Certified correlations of the spin-½ Ising–Heisenberg bond-alternating chain with a field along z

Each cell n ∈ ℤ has spins aₙ and bₙ of length ½ (ħ = 1), and

H = Σₙ [aₙ·bₙ + 0.5 bᶻₙaᶻₙ₊₁ − 0.25 (aᶻₙ + bᶻₙ)].

Bound the mean of O = bˣₙaˣₙ₊₁ + bʸₙaʸₙ₊₁, averaged over n, in every ground state, and then other correlations.

Bounds, including those on probabilities, are rounded outwards (lower ones down, upper ones up). Widths and probabilities come from the printed bounds.

The spectrum of O runs from −0.5 to 0.5. A matrix-product state of bond dimension χ = 8 has energy at most U = −0.75784 per cell. A ground state of H is a trial state for H + tΣₙO, so if that operator's energy is at least L(t), then t⟨O⟩ ≥ L(t) − U.

For t = 0.25, that operator is the sum of the translates of

K = 0.15 a₁·b₁ + 0.85 a₂·b₂ + 0.25 bᶻ₁aᶻ₂ + 0.25 bᶻ₂aᶻ₃ − 0.05 aᶻ₁ − 0.2 aᶻ₂ − 0.05 bᶻ₁ − 0.2 bᶻ₂ + 0.15 (bˣ₁aˣ₂ + bʸ₁aʸ₂) + 0.1 (bˣ₂aˣ₃ + bʸ₂aʸ₃).

The lowest sectors of K begin at −0.764 for total Sᶻ = −½, −0.765 for ½ and −0.656 for 3/2. So ⟨O⟩ ≥ (−0.765 + 0.75784)/0.25 ≥ −0.029.

For t = −0.25, take

K = 0.15 a₁·b₁ + 0.85 a₂·b₂ + 0.25 bᶻ₁aᶻ₂ + 0.25 bᶻ₂aᶻ₃ − 0.05 aᶻ₁ − 0.2 aᶻ₂ − 0.05 bᶻ₁ − 0.2 bᶻ₂ − 0.15 (bˣ₁aˣ₂ + bʸ₁aʸ₂) − 0.1 (bˣ₂aˣ₃ + bʸ₂aʸ₃).

The lowest sectors of K begin at −0.764 for total Sᶻ = −½, −0.765 for ½ and −0.656 for 3/2. So ⟨O⟩ ≤ (−0.765 + 0.75784)/(−0.25) ≤ 0.029.

Averaged over translations, any state's density matrix on the consecutive sites a₁, b₁, a₂, b₂, a₃, b₃, a₄, b₄ (written a₁…b₄) has equal marginals on its first and last six spins. Minimizing the energy over all such matrices, at round values of t picked with hindsight from the optimization below, gives:

t | L(t) | ⟨O⟩
−0.1 | −0.7588 | ≤ 0.010
−0.05 | −0.7582 | ≤ 0.008
−0.02 | −0.75803 | ≤ 0.010
0.02 | −0.75803 | ≥ −0.010
0.05 | −0.7582 | ≥ −0.008
0.1 | −0.7588 | ≥ −0.010

With t optimized for each side, and shown rounded, the interval closes as follows. Each row rests on separate certificates, which are not printed. Widths are fractions of the operator's spectral range.

best cluster tried of each length, by L(0) | L(0) | best t (lower, upper) | ⟨O⟩ | width | time
a₁b₁a₂ | −0.7654 | 0.199, −0.199 | −0.076 to 0.076 | 15% | 0.07 s
a₁…b₂ | −0.7654 | 0.209, −0.209 | −0.073 to 0.073 | 15% | 0.09 s
a₁…a₃ | −0.75880 | 0.106, −0.106 | −0.018 to 0.018 | 3.6% | 0.1 s
a₁…b₃ | −0.75880 | 0.106, −0.106 | −0.018 to 0.018 | 3.6% | 0.1 s
a₁…a₄ | −0.75800 | 0.044, −0.044 | −0.007 to 0.007 | 1.4% | 0.3 s
a₁…b₄ | −0.75800 | 0.044, −0.044 | −0.007 to 0.007 | 1.4% | 1 s

Without any U, a₁…b₄ allows −0.5 to 0.5; with U = −0.37499 (χ = 1), −0.418 to 0.418.

The same method bounds other means. The last two columns, from the density matrix that gives L(0) and from the trial state, are uncertified.

operator | spectral range | proved on a₁…b₄ | width | at L(0) | trial state
aₙ·bₙ | 1 | −0.7439 to −0.7391 | 0.48% | −0.7417 | −0.7421
bᶻₙaᶻₙ₊₁ | 0.5 | −0.0374 to −0.0279 | 1.9% | −0.0327 | −0.0315
aᶻₙ | 1 | −0.017 to 0.017 | 3.4% | 0.000 | 0.000
aᶻₙbᶻₙ | 0.5 | −0.25 to −0.24989 | 0.022% | −0.25000 | −0.25000
aˣₙbˣₙ + aʸₙbʸₙ | 1 | −0.4939 to −0.4891 | 0.48% | −0.4917 | −0.4921
bˣₙaˣₙ₊₁ + bʸₙaʸₙ₊₁ | 1 | −0.007 to 0.007 | 1.4% | 0.000 | 0.000
aᶻₙaᶻₙ₊₁ | 0.5 | 0.0279 to 0.0374 | 1.9% | 0.0327 | 0.0315
bᶻₙaᶻₙ₊₂ | 0.5 | −0.019 to −0.004 | 3.0% | −0.012 | −0.006
aᶻₙaᶻₙ₊₂ | 0.5 | 0.004 to 0.019 | 3.0% | 0.012 | 0.006

These averages over n have consequences. The spins aₙ and bₙ are entangled for at least some n, as −0.7391 < −0.25, the limit for separable states, and form a singlet with mean probability 98.9 to 99.4%. The spins aₙ and bₙ are entangled for at least some n, as −0.4891 < −0.25. The signs of ⟨aᶻₙ⟩ and ⟨bˣₙaˣₙ₊₁ + bʸₙaʸₙ₊₁⟩ stay open.